Which orbitals give the best lower bound from a few operators: two Si–H σ bonds of the molecule CN=C=C[SiH3]

The molecule C₃H₇NSi (SMILES CN=C=C[SiH3], with its heavy atoms numbered from the left). Bond lengths in Å: Si–H10 1.46; Si–H11 1.47. We keep 4 electrons in 4 atom-centred combinations of RHF/6-31G orbitals, and freeze the other 42. They are 1 = sp(Si→H10), 2 = s(H10), 3 = sp(Si→H11), 4 = s(H11).

Let a_p and b_p remove an up and a down electron from orbital p, and E_pq = a_p†a_q + b_p†b_q. Then H = Σ h_pq E_pq + ½ Σ (pq|rs) (E_pq E_rs − δ_qr E_ps) is defined by these rounded integrals, with h_pq = h_qp and (pq|rs) = (qp|rs) = (rs|pq). Any others are set to zero. That can drop small repulsion integrals, apart from their mean field, which we add to h. With that and the rounding, this H is only a model of the active space. Energies are in millihartree.
h11 = −1297, h22 = −1374, h33 = −1289, h44 = −1363, h12 = −320, h13 = −147, h14 = −14, h23 = −14, h24 = −11, h34 = −322
(11|11) = 467, (11|22) = 386, (11|33) = 391, (11|44) = 281, (22|22) = 804, (22|33) = 282, (22|44) = 209, (33|33) = 466, (33|44) = 385, (44|44) = 798
(12|12) = 12, (13|13) = 49, (14|14) = 4, (23|23) = 4, (34|34) = 12
(11|12) = 18, (11|13) = 27, (11|14) = 6, (11|23) = −3, (11|34) = −4, (22|12) = 13, (22|13) = 24, (22|14) = 6, (22|23) = −21, (22|34) = −7, (33|12) = −4, (33|13) = 27, (33|14) = −3, (33|23) = 6, (33|34) = 18, (44|12) = −7, (44|13) = 24, (44|14) = −21, (44|23) = 6, (44|34) = 13
(12|13) = 5, (12|23) = −2, (12|34) = −2, (13|14) = −3, (13|23) = −3, (13|24) = −2, (13|34) = 5, (14|23) = −2, (14|34) = −2

E₀ is the lowest energy of this finite-basis H for 4 electrons with total spin 0. ⟨H⟩ is linear in the moments γ_pq = ⟨E_pq⟩ and Γ(pq|rs) = ⟨E_pq E_rs⟩ − δ_qr γ_ps, the spin-free one- and two-electron reduced density matrices (RDMs). As H is real, we can take the state to be real, with γ_pq = γ_qp and Γ(pq|rs) = Γ(rs|pq) = Γ(qp|sr). Minimizing ⟨H⟩ over all values of the moments that meet a chosen set of necessary conditions is a semidefinite program, and gives a lower bound (the variational 2-RDM method, or bootstrap).

Our operators are the excitations E_pq, the triplet excitations M_pq = √6 b_p†a_q, the singlet pairs S_pq = b_q a_p + b_p a_q, the triplet pairs T_pq = √6 a_q a_p, the hole pairs S† and T†, and c_p = √2 a_p and c†. The square roots only clear fractions. Averaging a state over all directions of its spin leaves γ and Γ unchanged, so we always do so, for trial states too. Then γ and Γ determine the averages of our operators' products. Normal ordering gives
⟨M_pq†M_rs⟩ = 3δ_pr γ_qs − Γ(qp|rs) − 2Γ(qs|rp)
⟨S_pq†S_rs⟩ = Γ(pr|qs) + Γ(ps|qr)
For holes, add 2δ_pq w_rs + 2δ_rs w_pq − δ_ps w_rq − δ_rq w_ps to each Γ(pq|rs), where w = δ − γ.

The N-representability conditions that we impose are:
- Sum rules, two for the number of electrons and one for the total spin: Σ γ_pp = 4, Σ_r Γ(pq|rr) = 3γ_pq and Σ_r Γ(pr|rq) = 0.
- Box bounds: 0 ≤ γ_pp ≤ 2, 0 ≤ Γ(pp|qq) ≤ 4, and any other γ is within ±1 and Γ within ±2.
- ⟨A†A⟩ ≥ 0 for each single operator A above.
- The square O†O has ⟨O†O⟩ ≥ 0 for every real combination O of the operators in a chosen basis, so that their moment matrix ⟨A†B⟩ is positive semidefinite. It has a block for each type of operator, and the constant 1 counts as type E. Complete blocks give the P (S, T), Q (S†, T†) and G (E, M) conditions.

This H is small enough to diagonalize, so we do that first. To make a trial state, we take the main kets of the exact lowest state, and optimize and round their amplitudes. This trial state, which we don't normalize, gives an upper bound. In its kets, pq creates the singlet pair a_p†b_q† + a_q†b_p†, and pp creates a_p†b_p†.
ψ = 200|12 34⟩ + 181|12 44⟩ + 181|22 34⟩ + 164|22 44⟩ + 146|12 33⟩ + 145|11 34⟩ + 135|11 44⟩ + 135|22 33⟩ + 105|11 33⟩ − 15|11 24⟩ − 14|24 33⟩ + 9|14 22⟩ − 8|11 23⟩ + 8|23 44⟩ − 7|14 33⟩ − 5|11 22⟩ + 5|13 24⟩ − 5|33 44⟩ + 4|13 22⟩
Its energy is U ≈ −4443.156, and its correlation energy, counted from the determinant of its most occupied natural orbitals, is 25. The orbitals hold 0.91, 1.09, 0.91 and 1.09 electrons. By the gap we mean U minus the lower bound, and by a gain or loss a rise or fall of the lower bound. We also solve with complete blocks beforehand, and use that bound and E₀ to judge our progress and decide when to stop.

We start with these operators in the basis:
Complete blocks: S, T†
The bound is then −4941.

A complete block is the same condition in any orbitals, but a few operators are not, and nor are the box bounds. We add up to 9 operators in these orbitals, and then start again in localized orbitals and delocalized orbitals that span the same space. To set that budget, we made a first run in each set of orbitals, not shown here. Each could go past 9 operators while its gap was still large, but had to stop once it had 21 or more. They added 16, 15 and 9 respectively. We took the smallest number, but at least 9. At each step we look for single operators or small groups that would rule out the current minimizer, and shortlist them, mainly by cheap estimates that use ψ. We try each candidate by solving again, and keep the one that raises the bound most per operator. Those that we show or work through are picked afterwards: the winner, and a sample that favours large gains and violations. Choices are made before rounding, and ties or very near ties are broken arbitrarily. Gains, losses and computed bounds follow from the rounded gaps, so a very small gain or loss shows as zero. Moments, matrix entries, weights and other diagnostics are each rounded from unrounded values, so they can disagree in the last digits, or show as zero when small. Numbers are computed in floating point unless they are called proved. Proved bounds are rounded outwards, and the windows between them come from the printed numbers, as do percentages. By the minimizer we mean the optimal moments, taken near their analytic centre if they aren't unique.

The dual solution is a certificate: it writes ⟨H⟩ as the bound plus nonnegative terms, such as weighted squares. A term's slack is its value in ψ, so the slacks add up to the gap and show where the bound, or ψ, falls short. In a tight certificate, an operator's square can therefore have a large weight only if the operator nearly annihilates ψ. A certificate's split into squares isn't unique, so squares that we quote in different places can come from different splits. If a square averages to −v at the minimizer, forcing it up to zero should raise the bound by about kv²/2, where k is its stiffness. A new operator often gains more than that, since it allows other squares too. One extra solve gives the stiffness of every square: 1/k = gᵀ(∇²Φ)⁻¹g, where g is the gradient of that average with respect to the independent moments, and Φ = −μ Σ log det is the interior-point solver's barrier, summed over the blocks and scalar inequalities, at the central path's point with μ = gap/200. These estimates can be a poor guide, so we leave them out of a step's table, or its set of worked examples, if that has an estimate far above the gap.

Step 1. The gap is 498. We try 22 candidates, and show 10.
Slack in each block or other part of the certificate, leaving out any that rounds to zero: single operators 128, S 355, T† 15.
Terms with most slack, taking at most one from each block: the square of S34 + 0.96 S44 + 0.43 S22 + 0.39 S12 + … with weight 33 has 180; the square of S44† with weight 83 has 53.
The off-diagonal moments that lower the minimizer's energy most, relative to ψ, are γ12 = 1.000 (0.975 in ψ; coefficient −640 in ⟨H⟩, counting every term with this moment), Γ(33|34) = 0 (0.44 in ψ; coefficient 36 in ⟨H⟩), Γ(11|12) = 0 (0.43 in ψ; coefficient 36 in ⟨H⟩) and γ34 = 1.000 (0.976 in ψ; coefficient −644 in ⟨H⟩).
add | lowest eigenvector of the enlarged matrix | eigenvalue −v | eigenvector's square in ψ | k | kv²/2 | gain
E22, E34, E44 | 0.7 E22 − 0.5 E44 − 0.5 E34 | −1.1 | 0.29 | 1000 | 605 | 294
M13, M14, M24 | 0.7 M24 + 0.5 M13 + 0.5 M14 | −4.2 | 0.22 | 91 | 803 | 400
M13, M23 | 0.7 M13 + 0.7 M23 | −3.0 | 0.04 | 84 | 378 | 243
M13, M24 | 0.7 M13 + 0.7 M24 | −3.0 | 0.06 | 160 | 720 | 301
M14, M24 | 0.7 M14 + 0.7 M24 | −3.0 | 0.04 | 240 | 1080 | 395
M31, M42 | 0.7 M31 + 0.7 M42 | −3.0 | 0.06 | 160 | 720 | 301
M32, M42 | 0.7 M32 + 0.7 M42 | −3.0 | 0.04 | 240 | 1080 | 394
S12†, S22† | 0.7 S12† + 0.7 S22† | −2.0 | 0.04 | 610 | 1220 | 390
S33†, S34†, S44† | 0.7 S34† + 0.5 S33† + 0.5 S44† | −2.8 | 0.02 | 200 | 784 | 433
S34†, S44† | 0.7 S34† + 0.7 S44† | −2.0 | 0.04 | 610 | 1220 | 390
We keep M14 and M24. The operator M14 + 1.1 M24 puts an electron into the bonding combination of sp(Si→H10) and s(H10), φ1 + 1.1φ2 (where φ_p is orbital p), which already holds 1.98 electrons. So its square averages to only 0.072 in ψ, against 1.8 for M14 alone. The new certificate has M14 in the square of M24 + 0.77 M14, with weight 93.

Step 2. The gap is 103.3. We try 22 candidates, and show 10.
Terms with most slack: the square of S22 + 0.88 S33 − 0.35 S34 − 0.29 S23 + … with weight 47 has 26; the square of S22† with weight 37 has 24; the square of T13† + 0.84 T14† − 0.79 T34† − 0.55 T23† + … with weight 36 has 10.
(a) The minimizer has Γ(13|14) = −0.48 (0.00 in ψ; coefficient −6 in ⟨H⟩) and Γ(14|23) = −0.44 (0.01 in ψ; coefficient −4 in ⟨H⟩). For A = M24, B = M31 and C = M14,
⟨A†A⟩ = 3γ44 − 2Γ(22|44) − Γ(24|42) = 1.05
⟨A†B⟩ = −Γ(13|24) − 2Γ(14|23) = 1.37, ⟨B†B⟩ = 3γ11 − 2Γ(11|33) − Γ(13|31) = 1.19
⟨A†C⟩ = −2Γ(12|44) − Γ(14|42) = −1.36, ⟨B†C⟩ = −3Γ(13|14) = 1.43, ⟨C†C⟩ = 3γ44 − 2Γ(11|44) − Γ(14|41) = 1.76
So O = A − B + 0.9C has ⟨O†O⟩ = −4.1, against 1.6 in ψ.
Adding M31 would give the enlarged matrix the lowest eigenvalue −1.5, whose eigenvector's square has stiffness 15, which suggests a gain of 17. It gains 5.3.
(b) The minimizer has Γ(13|24) = −0.48 (0.01 in ψ; coefficient −4 in ⟨H⟩) and Γ(14|24) = −0.39 (0.00 in ψ; coefficient 0 in ⟨H⟩). For A = M32, B = M42 and C = M14,
⟨A†A⟩ = 3γ22 − 2Γ(22|33) − Γ(23|32) = 0.45
⟨A†B⟩ = −2Γ(22|34) − Γ(23|42) = −2.34, ⟨B†B⟩ = 3γ22 − 2Γ(22|44) − Γ(24|42) = 1.30
⟨A†C⟩ = −2Γ(13|24) − Γ(14|23) = 1.40, ⟨B†C⟩ = −3Γ(14|24) = 1.16, ⟨C†C⟩ = 3γ44 − 2Γ(11|44) − Γ(14|41) = 1.76
So O = A + 0.8B − 0.6C has ⟨O†O⟩ = −4.6, against 0.83 in ψ.
Adding M32 and M42 would give eigenvalue −3.0 and stiffness 13, so we expect 59. They gain 74.0, and separately they gain 5.3 and 5.0.
(c) The minimizer has Γ(12|22) = 0.26 (0.54 in ψ; coefficient 26 in ⟨H⟩), Γ(22|22) = 0.18 (0.50 in ψ), γ11 = 0.86, γ12 = 0.89, γ22 = 1.09, Γ(11|22) = 0.42 and Γ(12|21) = 0.39. For O = S22† + 0.7 S12†,
⟨O†O⟩ = [4 − 4γ22 + 2Γ(22|22)] + 0.49[2 − γ11 − γ22 + Γ(11|22) + Γ(12|21)] + 1.4[2Γ(12|22) − 2γ12] = 0.00 + 0.42 − 1.76 = −1.34, against less than 0.01 in ψ.
Adding S12† and S22† would give eigenvalue −0.90 and stiffness 300, so we expect 122, except that a gain can't exceed the gap. They gain 65.8.
Gains from other candidates: M13 → 5.4; M21 → 1.0; M23 → 24.6; M23, M32 and M42 → 74.4; M32 → 5.3; M43 → 0.4; S12†, S33† and S34† → 31.5.
We keep M32 and M42. The operator M32 + 1.1 M42 puts an electron into the bonding combination of sp(Si→H11) and s(H11), φ3 + 1.1φ4, which already holds 1.98 electrons. So its square averages to only 0.071 in ψ, against 1.8 for M32 alone. The new certificate has M32 in the square of M42 + 0.91 M32 + …, with weight 45.

Step 3. The gap is 29.32. We try 22 candidates, and show 10.
Slack by part: M 5.3, S 22.2, T† 1.8.
Off the diagonal, the energy is lowered most by γ13 = 0.12 (0.05 in ψ; coefficient −294 in ⟨H⟩), Γ(22|23) = 0.07 (0.01 in ψ; coefficient −42 in ⟨H⟩), Γ(14|44) = 0.07 (0.01 in ψ; coefficient −42 in ⟨H⟩) and Γ(13|13) = −0.05 (0.00 in ψ; coefficient 49 in ⟨H⟩).
add | eigenvector | −v | in ψ | k | kv²/2 | gain
M11 | 0.6 M24 + 0.6 M14 − 0.4 M42 − 0.07 M11 + … | −0.0083 | 0.043 | 3800 | 0.13 | 0.48
M11, M21 | 0.7 M21 + 0.4 M11 − 0.4 M24 − 0.4 M14 + … | −0.27 | 0.018 | 8.6 | 0.31 | 2.34
M11, M22 | 0.5 M11 + 0.5 M22 + 0.4 M32 + 0.3 M42 + … | −0.17 | 0.023 | 130 | 1.9 | 3.60
M13 | 0.7 M42 + 0.6 M32 − 0.3 M13 + 0.2 M14 + … | −0.028 | 0.037 | 330 | 0.13 | 0.35
M23 | 0.6 M42 + 0.6 M32 + 0.4 M24 − 0.3 M23 + … | −0.027 | 0.028 | 470 | 0.17 | 0.43
M33, M43 | 0.7 M43 + 0.4 M33 − 0.4 M42 − 0.4 M32 + … | −0.28 | 0.018 | 6.0 | 0.24 | 2.31
M41 | 0.6 M24 + 0.6 M14 + 0.4 M42 − 0.3 M41 + … | −0.026 | 0.029 | 490 | 0.17 | 0.43
S11†, S13†, S22† | 0.8 S22† − 0.6 S11† − 0.3 S13† | −0.091 | 0.036 | 210 | 0.87 | 1.22
S11†, S22† | 0.8 S22† − 0.6 S11† | −0.043 | 0.015 | 300 | 0.28 | 0.32
S12†, S22† | 0.9 S22† + 0.5 S12† | −0.12 | 0.019 | 250 | 1.8 | 2.07
We keep M11 and M22. The sum M11 + M22 is √6 times the spin-lowering operator of sp(Si→H10) and s(H10) together, whose spins largely cancel: its square averages to 0.011 in ψ, against 1.8 for M22 alone. The new certificate has M22 in the square of M42 − 0.98 M24 + 0.96 M32 + 0.65 M11 + 0.61 M22 + …, with weight 15.

In tables, O combines the new operators, and perhaps some already in the basis, so that its square has a negative average at the minimizer.

Steps 4 to 6, showing only what we keep:
step | gap | add | O | ⟨O†O⟩ | in ψ | gain
4 | 25.72 | M21 | M21 + 0.6 M11 | −0.11 | 0.035 | 5.22
5 | 20.50 | M31 | M31 + M42 − 0.9 M14 − 0.8 M24 | −0.39 | 0.23 | 2.93
6 | 17.57 | M43 | M24 + 0.9 M14 − 0.4 M31 − 0.35 M42 − 0.3 M43 | −0.044 | 0.15 | 1.01

With 9 operators added, the bound is −4459.72 and the gap is 16.56.

The sum-of-squares certificate for the conditions that we chose, rounded to rational numbers and verified in exact arithmetic, proves E₀ ≥ −4459.72. These are some of its main squares:
weight | operator | slack
130 | S33 − 0.65 S34 + 0.09 S11 − 0.04 S23 + … | 2.4
125 | S22 − 0.85 S12 + 0.12 S24 − 0.07 S14 + … | 0.9
47 | M24 + 0.96 M14 − 0.31 M22 − 0.29 M11 + … | 3.1
The operator S33 − 0.9 S34 takes an electron from the antibonding combination of sp(Si→H11) and s(H11), φ3 − 0.9φ4, which holds only 0.02 electrons. So its square averages to only 0.035 in ψ, against 0.65 for S33 alone.

With the trial state, we have proved −4459.72 ≤ E₀ ≤ −4443.15, a window of 16.57, or 66% of ψ's correlation energy. Our earlier diagonalization gave E₀ ≈ −4443.26, so the lower bound is off by 16.46 and the upper by 0.11.

Now take localized orbitals. In terms of the first set of orbitals χ, they are:
1 = σ(Si–H10) ≈ 0.67χ1 + 0.74χ2
2 = σ(Si–H11) ≈ 0.67χ3 + 0.74χ4
3 = σ*(Si–H10) ≈ 0.74χ1 − 0.67χ2
4 = σ*(Si–H11) ≈ 0.74χ3 − 0.67χ4
The integrals are rounded afresh, so E₀ may change a little:
h11 = −1662, h22 = −1654, h33 = −1009, h44 = −999, h12 = −85, h13 = 8, h14 = −54, h23 = −55, h24 = 7, h34 = −67
(11|11) = 570, (11|22) = 272, (11|33) = 497, (11|44) = 294, (22|22) = 568, (22|33) = 294, (22|44) = 494, (33|33) = 475, (33|44) = 308, (44|44) = 472
(12|12) = 8, (13|13) = 123, (14|14) = 17, (23|23) = 17, (24|24) = 123, (34|34) = 20
(11|12) = 8, (11|13) = −90, (11|14) = −2, (11|23) = 33, (11|24) = 45, (11|34) = 22, (22|12) = 8, (22|13) = 45, (22|14) = 33, (22|23) = −2, (22|24) = −88, (22|34) = 21, (33|12) = 5, (33|13) = −74, (33|14) = −2, (33|23) = 21, (33|24) = 44, (33|34) = 13, (44|12) = 5, (44|13) = 44, (44|14) = 22, (44|23) = −2, (44|24) = −73, (44|34) = 13
(12|13) = 9, (12|14) = 9, (12|23) = 9, (12|24) = 9, (12|34) = 9, (13|14) = 10, (13|23) = −7, (13|24) = 9, (13|34) = −7, (14|23) = 9, (14|24) = −6, (14|34) = 14, (23|24) = 9, (23|34) = 14, (24|34) = −6

As before, we first diagonalize H, solve with complete blocks, and make a trial state:
ψ = 500|11 22⟩ − 48|11 44⟩ − 48|22 33⟩ − 5|12 33⟩ + 5|33 44⟩ − 4|11 33⟩ + 4|12 34⟩ − 4|12 44⟩ − 4|22 34⟩ − 4|22 44⟩ − 3|11 34⟩
Its energy is U ≈ −4446.669, and its correlation energy, counted from its first ket, is 25. The orbitals hold 1.98, 1.98, 0.02 and 0.02 electrons.

With the same starting basis, the bound is −4550.1.

Step 1. The gap is 103.4. We try 22 candidates, and show 6.
Off the diagonal, the energy is lowered most by Γ(13|22) = −0.44 (0.00 in ψ; coefficient 90 in ⟨H⟩), Γ(11|24) = −0.43 (0.00 in ψ; coefficient 90 in ⟨H⟩), Γ(11|13) = 0.16 (0.00 in ψ; coefficient −180 in ⟨H⟩) and Γ(22|24) = 0.15 (0.00 in ψ; coefficient −176 in ⟨H⟩).
add | eigenvector | −v | in ψ | k | kv²/2 | gain
E12, E21 | 0.7 E12 + 0.7 E21 | −1.7 | 0.02 | 16 | 23 | 8.5
M12, M21 | 0.7 M12 − 0.7 M21 | −5.4 | 0.06 | 2.0 | 29 | 9.0
M13, M22 | 0.7 M13 − 0.7 M22 | −0.35 | 0.030 | 140 | 8.6 | 13.5
M21, M23 | 0.7 M23 − 0.7 M21 | −0.63 | 0.027 | 190 | 38 | 29.2
S11†, S13† | 0.7 S11† − 0.7 S13† | −0.49 | 0.019 | 330 | 40 | 36.9
S11†, S22† | 0.7 S11† + 0.7 S22† | −3.6 | 0.04 | 4.4 | 29 | 9.1
We keep S11† and S13†. Since S11† puts an electron into the nearly full σ(Si–H10), it nearly annihilates ψ, and its square averages to only 0.037 there. The new certificate has S11† in the square of S11† − 0.46 S13†, with weight 133.

Step 2. The gap is 66.5. We try 22 candidates, and show 8.
Slack by part: single operators 1, S 59, S† 5, T† 2.
(a) The minimizer has Γ(12|12) = −1.88 (0.00 in ψ; coefficient 8 in ⟨H⟩), γ11 = 1.92, γ22 = 1.96, Γ(11|11) = 1.84 and Γ(22|22) = 1.93. For O = S11† + S22†,
⟨O†O⟩ = [4 − 4γ11 + 2Γ(11|11)] + [4 − 4γ22 + 2Γ(22|22)] + 4Γ(12|12) = 0.00 + 0.02 − 7.52 = −7.50, against 0.09 in ψ.
Adding S22† would give eigenvalue −3.8 and stiffness 2.5, so we expect 18. It gains 8.0.
(b) The minimizer has Γ(11|24) = −0.32 (0.00 in ψ; coefficient 90 in ⟨H⟩). For A = M14 and B = M12,
⟨A†A⟩ = 3γ44 − 2Γ(11|44) − Γ(14|41) = 0.01
⟨A†B⟩ = 3γ24 − 2Γ(11|24) − Γ(12|41) = 0.59, ⟨B†B⟩ = 3γ22 − 2Γ(11|22) − Γ(12|21) = 0.12
So O = A − 0.9B has ⟨O†O⟩ = −1.0, against 0.05 in ψ.
Adding M12 and M14 would give eigenvalue −0.53 and stiffness 230, so we expect 32. They gain 23.2.
Gains from other candidates: E11, E22 and E24 → 26.9; E12 and E14 → 10.1; E12 and E21 → 7.1; M12 and M21 → 7.6; S12† → 5.7; S23† → 4.0.
We keep M12 and M14. Since M12 puts an electron into the nearly full σ(Si–H10), it nearly annihilates ψ, and its square averages to only 0.055 there. The new certificate has M12 in the square of M14 − 0.85 M12, with weight 44.

Steps 3 to 7, showing only what we keep:
step | gap | add | O | ⟨O†O⟩ | in ψ | gain
3 | 43.3 | S12† | S11† − S12† | −4.0 | 0.05 | 9.1
4 | 34.2 | S24† | S24† + 0.9 S12† | −0.43 | 0.002 | 10.4
5 | 23.75 | S22† | S11† + S22† | −3.7 | 0.09 | 5.62
6 | 18.13 | S33† | S11† + 0.2 S33† | −0.052 | 0.044 | 6.66
7 | 11.47 | S44† | S22† + 0.1 S44† | −0.034 | 0.0006 | 4.00

With 9 operators added, the bound is −4454.14 and the gap is 7.47.

The sum-of-squares certificate for the conditions that we chose, rounded to rational numbers and verified in exact arithmetic, proves E₀ ≥ −4454.14. These are some of its main squares:
weight | operator | slack
200 | S33 − 0.29 S13 + 0.11 S11 + 0.06 S23 + … | 0.3
199 | S44 − 0.29 S24 + 0.11 S22 + 0.06 S14 + … | 0.3
29 | S22† + 0.99 S11† + 0.33 S12† + 0.12 S44† + … | 0.2
To see why S33 and S11 go together, note that S33|22 33⟩ = S11|11 22⟩. These kets have amplitudes −48 and 500 in ψ, so they cancel in S33 + 0.096 S11. Its square averages to 0.0010 in ψ, against 0.038 for S33 alone.

With the trial state, we have proved −4454.14 ≤ E₀ ≤ −4446.66, a window of 7.48, or 30% of ψ's correlation energy. Our earlier diagonalization gave E₀ ≈ −4446.75, so the lower bound is off by 7.39 and the upper by 0.09.

Now take delocalized orbitals. In terms of the first set of orbitals χ, they are:
1 = σ(Si–H10) + σ(Si–H11) ≈ 0.50χ1 + 0.52χ2 + 0.48χ3 + 0.50χ4
2 = σ(Si–H10) − σ(Si–H11) ≈ 0.45χ1 + 0.53χ2 − 0.47χ3 − 0.55χ4
3 = σ*(Si–H10) ≈ 0.74χ1 − 0.67χ2
4 = σ*(Si–H11) ≈ 0.74χ3 − 0.67χ4
The integrals are rounded afresh, so E₀ may change a little:
h11 = −1744, h22 = −1572, h33 = −1010, h44 = −998, h13 = −32, h14 = −34, h23 = 45, h24 = −43, h34 = −68
(11|11) = 445, (11|22) = 412, (11|33) = 405, (11|44) = 395, (22|22) = 412, (22|33) = 387, (22|44) = 393, (33|33) = 475, (33|44) = 308, (44|44) = 471
(12|12) = 148, (13|13) = 66, (14|14) = 61, (23|23) = 75, (24|24) = 78, (34|34) = 20
(11|12) = 6, (11|13) = 6, (11|14) = 10, (11|23) = −29, (11|24) = 24, (11|34) = 30, (22|12) = −6, (22|13) = −17, (22|14) = −18, (22|23) = −23, (22|24) = 29, (22|34) = 13, (33|12) = 101, (33|13) = −38, (33|14) = 29, (33|23) = −67, (33|24) = −33, (33|34) = 13, (44|12) = −101, (44|13) = 30, (44|14) = −35, (44|23) = 32, (44|24) = 67, (44|34) = 14
(12|13) = −37, (12|14) = 34, (12|23) = −60, (12|24) = −60, (13|14) = 18, (13|23) = 53, (13|34) = 6, (14|24) = −52, (14|34) = 6, (23|34) = −14, (24|34) = 15

As before, we first diagonalize H, solve with complete blocks, and make a trial state:
ψ = 500|11 22⟩ − 31|11 44⟩ − 30|11 33⟩ + 22|12 33⟩ − 22|22 33⟩ − 21|12 44⟩ − 20|22 44⟩ − 7|22 34⟩ + 5|33 44⟩
Its energy is U ≈ −4447.502, and its correlation energy, counted from its first ket, is 25. The orbitals hold 1.98, 1.98, 0.02 and 0.02 electrons.

With the same starting basis, the bound is −4856.

Step 1. The gap is 408. We try 22 candidates, and show 10.
Slack by part: single operators 5, S 384, T† 19.
Off the diagonal, the energy is lowered most by Γ(12|12) = −1.88 (0.01 in ψ; coefficient 148 in ⟨H⟩), Γ(12|23) = 0.31 (0.00 in ψ; coefficient −120 in ⟨H⟩), Γ(12|32) = 0.30 (0.00 in ψ; coefficient −120 in ⟨H⟩) and Γ(12|42) = 0.29 (0.00 in ψ; coefficient −120 in ⟨H⟩).
add | O | ⟨O†O⟩ | in ψ | gain
E11, E12, E21 | E12 + E21 + 0.4 E11 | −5.2 | 0.70 | 299
E12, E21 | E12 + E21 | −3.6 | 0.07 | 287
E12, E21, E22 | E12 + E21 − 0.4 E22 | −5.2 | 0.70 | 299
E14, E21 | E14 + 0.9 E21 | −0.55 | 0.031 | 27
M11, M12 | M11 − M12 | −7.8 | 0.05 | 21
M12, M21 | M12 − M21 | −11 | 0.1 | 287
M12, M22 | M12 + M22 | −7.6 | 0.05 | 21
M12, M24 | M12 + M24 | −1.5 | 0.06 | 33
M14, M21 | M14 − 0.9 M21 | −1.7 | 0.06 | 33
S11†, S22† | S11† + S22† | −7.5 | 0.09 | 296
We keep S11† and S22†.

Step 2. The gap is 112.3. We try 22 candidates, and show 7.
Slack by part: single operators 3, S 100, S† 3, T† 6.
Off the diagonal, the energy is lowered most by Γ(12|32) = 0.27 (0.00 in ψ; coefficient −120 in ⟨H⟩), Γ(12|24) = 0.24 (0.00 in ψ; coefficient −120 in ⟨H⟩) and Γ(12|42) = 0.23 (0.00 in ψ; coefficient −120 in ⟨H⟩).
add | eigenvector | −v | in ψ | k | kv²/2 | gain
E12, E23 | 0.7 E12 − 0.7 E23 | −0.23 | 0.017 | 580 | 15 | 14.4
M11, M12 | 0.7 M11 − 0.7 M12 | −2.7 | 0.02 | 5.2 | 19 | 14.7
M11, M12, M22 | 0.7 M12 − 0.5 M11 + 0.5 M22 | −3.9 | 0.04 | 2.7 | 21 | 15.0
M12, M22 | 0.7 M12 + 0.7 M22 | −2.6 | 0.02 | 5.4 | 18 | 14.2
M14, M22 | 0.7 M14 + 0.7 M22 | −0.62 | 0.022 | 120 | 23 | 20.4
S12† | 0.7 S12† + 0.5 S11† − 0.5 S22† | −2.5 | 0.01 | 6.4 | 20 | 15.9
S14† | 0.7 S14† + 0.5 S11† − 0.4 S22† | −0.53 | 0.005 | 180 | 25 | 27.1
We keep S14†.

Step 3. The gap is 85.2. We try 22 candidates, and show 11.
(a) The minimizer has Γ(12|32) = 0.35 (0.00 in ψ; coefficient −120 in ⟨H⟩), γ11 = 1.90, γ22 = 1.91, γ33 = 0.14, Γ(11|33) = 0.14, Γ(13|31) = 0.02 and Γ(22|22) = 1.91. For O = S13† − S22†,
⟨O†O⟩ = [2 − γ11 − γ33 + Γ(11|33) + Γ(13|31)] + [4 − 4γ22 + 2Γ(22|22)] − 4Γ(12|32) = 0.12 + 0.18 − 1.40 = −1.10, against 0.04 in ψ.
Adding S13† would give eigenvalue −0.58 and stiffness 160, so we expect 27. It gains 23.6.
(b) The minimizer has Γ(11|22) = 3.68, Γ(12|21) = −1.87, Γ(22|33) = 0.12 and Γ(23|32) = −0.05. For O = M12 + M23,
⟨O†O⟩ = [3γ22 − 2Γ(11|22) − Γ(12|21)] + [3γ33 − 2Γ(22|33) − Γ(23|32)] − 6Γ(12|32) = 0.24 + 0.23 − 2.10 = −1.63, against 0.06 in ψ.
Adding M12 and M23 would give eigenvalue −0.82 and stiffness 72, so we expect 24. They gain 17.9.
Gains from other candidates: E11, E12 and E22 → 6.6; E12 and E23 → 18.3; M11 and M12 → 5.5; M11, M21 and M22 → 7.1; M12, M21 and M22 → 7.1; M12 and M22 → 6.1; M21 and M22 → 6.8; S12† → 18.7; S23† → 10.5.
We keep S13†.

Steps 4 to 8, showing only what we keep:
step | gap | add | O | ⟨O†O⟩ | in ψ | gain
4 | 61.6 | S12† | S12† − S22† | −3.2 | 0.04 | 22.2
5 | 39.4 | S23† | S23† − 0.8 S11† | −0.53 | 0.021 | 15.3
6 | 24.09 | S33† | S22† + 0.9 S11† + 0.2 S33† | −0.13 | 0.079 | 11.38
7 | 12.71 | S24† | S24† + 0.9 S11† | −0.42 | 0.024 | 6.63
8 | 6.08 | S44† | S22† + 0.9 S11† + 0.1 S33† + 0.1 S44† | −0.039 | 0.0013 | 2.20

With 9 operators added, the bound is −4451.38 and the gap is 3.88.

The sum-of-squares certificate for the conditions that we chose, rounded to rational numbers and verified in exact arithmetic, proves E₀ ≥ −4451.39. These are some of its main squares:
weight | operator | slack
226 | S33 − 0.19 S13 − 0.16 S23 + 0.1 S34 + … | 0.15
221 | S44 − 0.18 S14 + 0.17 S24 + 0.11 S34 + … | 0.17
34 | S22† + 0.89 S11† − 0.43 S13† − 0.37 S23† + … | 0.11

With the trial state, we have proved −4451.39 ≤ E₀ ≤ −4447.50, a window of 3.89, or 16% of ψ's correlation energy. Our earlier diagonalization gave E₀ ≈ −4447.57, so the lower bound is off by 3.82 and the upper by 0.07.

Each set of orbitals has its own trial state, and complete blocks would leave them gaps of 0.644, 0.630 and 0.625. So to compare them, we give how far each gap is above that:
operators added, at most | atom-centred orbitals | localized orbitals | delocalized orbitals
0 | 497 | 102.8 | 407
2 | 102.7 | 65.9 | 111.7
4 | 28.68 | 42.7 | 61.0
5 | 28.68 | 33.6 | 38.8
7 | 19.86 | 17.50 | 12.08
9 | 15.92 | 6.84 | 3.25